Choosing moments to bound the energy of m-xylylene in the Pariser–Parr–Pople model

The molecule is C₈H₈, with the SMILES [CH2]c1cccc([CH2])c1. Its eight carbons, numbered in that order, have one π orbital each, and the eight bonds are 1–2–…–7, 2–8 and 6–8. The Hamiltonian is H = −t Σ hᵢⱼ + U Σ nᵢ↑nᵢ↓ + Σ Vᵢⱼ(nᵢ − 1)(nⱼ − 1), where hᵢⱼ = Σσ (c†ᵢσ cⱼσ + h.c.) hops along a bond. Here t = 2.4 eV and U = 11.26 eV. The geometry is idealized as flat, with bonds of 1.4 Å, regular rings and radial bonds from the rings. The last sum has each pair of atoms once. At r Å apart, Vᵢⱼ is Ohno's form U/√(1 + (Ur/14.4)²) rounded to 0.01 eV, which at the shortest distances gives 7.59 eV at 1.40 Å, 5.25 eV at 2.425 Å and 4.68 eV at 2.80 Å.

E₀ is the lowest energy of this finite lattice model with eight π electrons. Which of 10 families of constraints raise a lower bound on it most cheaply?

Bounds are rounded outwards (lower ones down, upper ones up). Unless stated otherwise, gaps and percentages come from the printed numbers.

The Hückel levels are ±5.221, ±3.394, ±2.702 and 0 (twice) eV, so eight free electrons leave an open shell, with two in the two orbitals at 0 eV, at a total of −22.63 eV. With the interaction, the best determinant found, with Sᶻ = 1, gives E₀ ≤ −15.6228 eV, and a Lanczos vector of spin 1 over 4900 determinants gives E₀ ≤ −16.3642 eV. Their difference, 0.7414 eV, serves as the correlation energy.

A ground state makes the matrix ⟨A†B⟩ positive semidefinite for A, B in any list of operators, and has ⟨A†(Σnᵢ − 8)⟩ = 0, so the least ⟨H⟩ under these conditions is a lower bound. The first list has 1, cᵢσ, nᵢ, nᵢ↑nᵢ↓, cᵢ↑cᵢ↓, the spins Sᵢ and their adjoints. Averaging over spin rotations, particle–hole conjugation and the symmetry (1↔7, 2↔6, 3↔5) leaves 77 unknown moments, and the bound is −22.6348 eV, which up to rounding is no better than dropping the interaction. No state has the optimal moments found. They make atom 2 empty, single and double with probabilities p₀ = 0.000, p₁ = 1.000 and p₂ = 0.000, for which Cauchy–Schwarz limits √(⟨h₁₂⟩² + ⟨h₂₃⟩² + ⟨h₂₈⟩²) to √(8p₁)(√p₀ + √p₂) = 0.00, yet they have √(1.257² + 1.010² + 1.101²) = 1.95.

At atom 2 the equations of motion are
  [c₂↑, H] = −2.4c₁↑ − 2.4c₃↑ − 2.4c₈↑ + 11.26n₂↓c₂↑ + φc₂↑,
  [n₂↓c₂↑, H] = 11.26n₂↓c₂↑ + φn₂↓c₂↑ − 2.4(n₂↓c₁↑ − S⁻₂c₁↓ + c†₁↓c₂↑c₂↓) − 2.4(n₂↓c₃↑ − S⁻₂c₃↓ + c†₃↓c₂↑c₂↓) − 2.4(n₂↓c₈↑ − S⁻₂c₈↓ + c†₈↓c₂↑c₂↓),
where φ = 7.59(n₁ − 1) + 7.59(n₃ − 1) + 7.59(n₈ − 1) + 5.25(n₄ − 1) + … is the potential of the other atoms.
They suggest some of these 10 candidates, each taken together with adjoints, spin-rotated images and i ↔ j:
- Hubbard operators: nᵢ↓cᵢ↑ on the 8 atoms
- bond hops: c†ᵢσ cⱼσ′ on the 8 bonds
- bond pairs: cᵢσ cⱼσ′ on the 8 bonds
- spin-dressed electrons: Sᶻᵢcⱼ↑ + S⁻ᵢcⱼ↓ on the 8 bonds
- charge-dressed electrons: nᵢcⱼ↑ on the 8 bonds
- exchange operators: Sᵢ·Sⱼ on the 8 bonds
- spin twists: Sᵢ×Sⱼ on the 8 bonds
- distant charge dressings: nᵢcₖ↑ on the 10 pairs i, k two bonds apart
- two-site density matrices: ρ ⪰ 0 on the 8 bonds
- three-site density matrices: ρ ⪰ 0 on the 10 connected triples

Each round tries every candidate left. The table gives the share of the remaining gap that it closes, and in brackets the moments that it adds. Of those that close at least 2% and a third of the round's largest share, the best per added moment is kept. A row ends when its family is kept. We stop after six rounds. Figures for sets whose bounds aren't printed use unrounded values.

candidate | round 1 | round 2 | round 3 | round 4 | round 5 | round 6
Hubbard operators | 48% (21)
bond hops | 74% (82) | 55% (82) | 26% (76) | 36% (70)
bond pairs | 25% (32) | 0% (32) | 0% (26) | 0% (20) | 9% (20)
spin-dressed electrons | 0% (52) | 19% (72) | 43% (108)
charge-dressed electrons | 37% (52) | 49% (72)
exchange operators | 0% (40) | 0% (40) | 0% (40) | 0% (40) | 1% (58) | 0% (58)
spin twists | 0% (16) | 0% (16) | 0% (16) | 0.2% (16) | 1% (34) | 1% (34)
distant charge dressings | 0% (69) | 34% (95) | 37% (137) | 35% (177) | 12% (167) | 6% (167)
two-site density matrices | 21% (4) | 3% (0) | 1% (0) | 0.1% (0) | 4% (0) | 0.3% (0)
three-site density matrices | 50% (194) | 34% (180) | 12% (154) | 19% (128) | 26% (112) | 20% (112)

round | added | moments | largest block | seconds for the kept set | E₀ ≥ | gap/correlation energy
1 | Hubbard operators | 98 | 10 | 0.06 | −19.6231 | 440%
2 | charge-dressed electrons | 170 | 18 | 0.08 | −18.0337 | 225%
3 | spin-dressed electrons | 278 | 26 | 0.2 | −17.3125 | 128%
4 | bond hops | 348 | 26 | 0.2 | −16.9728 | 82%
5 | bond pairs | 368 | 26 | 0.2 | −16.9176 | 75%
6 | three-site density matrices | 480 | 26 | 0.4 | −16.8091 | 60%

The distant charge dressings work together with the Hubbard operators: they raise the bound by under 0.001 eV in round 1, but by 1.103 eV in round 2. Once the charge-dressed electrons are in, the gain from bond hops falls from 1.799 eV to 0.428 eV. Leaving one family out of the final set multiplies its gap by 1.15 (Hubbard operators), 1.29 (charge-dressed electrons), 2.1 (spin-dressed electrons), 1.72 (bond hops), 1.01 (bond pairs) and 1.24 (three-site density matrices).

Here are some uncertified moments of the optima found, beside the symmetry-averaged trial state's. Spin correlations are left out where the energy needn't fix them yet.

moment | round 1 | round 2 | round 6 | trial state
⟨n₁↑n₁↓⟩ | 0.058 | 0.083 | 0.093 | 0.093
⟨n₂↑n₂↓⟩ | 0.216 | 0.208 | 0.207 | 0.209
⟨n₃↑n₃↓⟩ | 0.182 | 0.155 | 0.170 | 0.179
⟨n₄↑n₄↓⟩ | 0.207 | 0.194 | 0.190 | 0.197
⟨n₈↑n₈↓⟩ | 0.171 | 0.141 | 0.162 | 0.171
⟨h₁₂⟩ | 1.145 | 1.228 | 1.107 | 1.095
⟨h₂₃⟩ | 1.058 | 0.979 | 1.024 | 1.016
⟨h₂₈⟩ | 1.128 | 1.070 | 1.095 | 1.090
⟨h₃₄⟩ | 1.329 | 1.302 | 1.278 | 1.286
⟨S₁·S₂⟩ | – | – | −0.213 | −0.208
⟨S₂·S₃⟩ | – | – | −0.162 | −0.155
⟨S₂·S₈⟩ | – | – | −0.181 | −0.179
⟨S₃·S₄⟩ | – | – | −0.255 | −0.243

The mean occupations per one-electron orbital, each rounded on its own, are:

level | round 1 | round 2 | round 6 | trial state
−5.221 | 1.995 | 1.987 | 1.974 | 1.976
−3.394 | 1.985 | 1.964 | 1.947 | 1.933
−2.702 | 1.980 | 1.948 | 1.930 | 1.928
0.000 | 1.000 | 1.000 | 1.000 | 1.000
2.702 | 0.020 | 0.052 | 0.070 | 0.072
3.394 | 0.015 | 0.036 | 0.053 | 0.067
5.221 | 0.005 | 0.013 | 0.026 | 0.024

With the multipliers checked in interval arithmetic, the families kept give −16.8091 ≤ E₀ ≤ −16.3642 eV. For the plain Hubbard model on the same graph, in units of t, here is the bracket with the first list and Hubbard operators, and the share of it that one more family closes.

model | Hubbard, U = 1t | Hubbard, U = 2t | Hubbard, U = 4t
E₀ ≤ | −7.791 | −6.413 | −4.420
E₀ ≥ | −8.059 | −6.929 | −5.265
bond hops | 0% | 0.1% | 1%
bond pairs | 0% | 0% | 0%
spin-dressed electrons | 69% | 65% | 57%
charge-dressed electrons | 12% | 17% | 21%
exchange operators | 0% | 0% | 0%
spin twists | 0% | 0% | 0%
distant charge dressings | 14% | 8% | 3%
two-site density matrices | 0% | 0% | 0%
three-site density matrices | 18% | 19% | 24%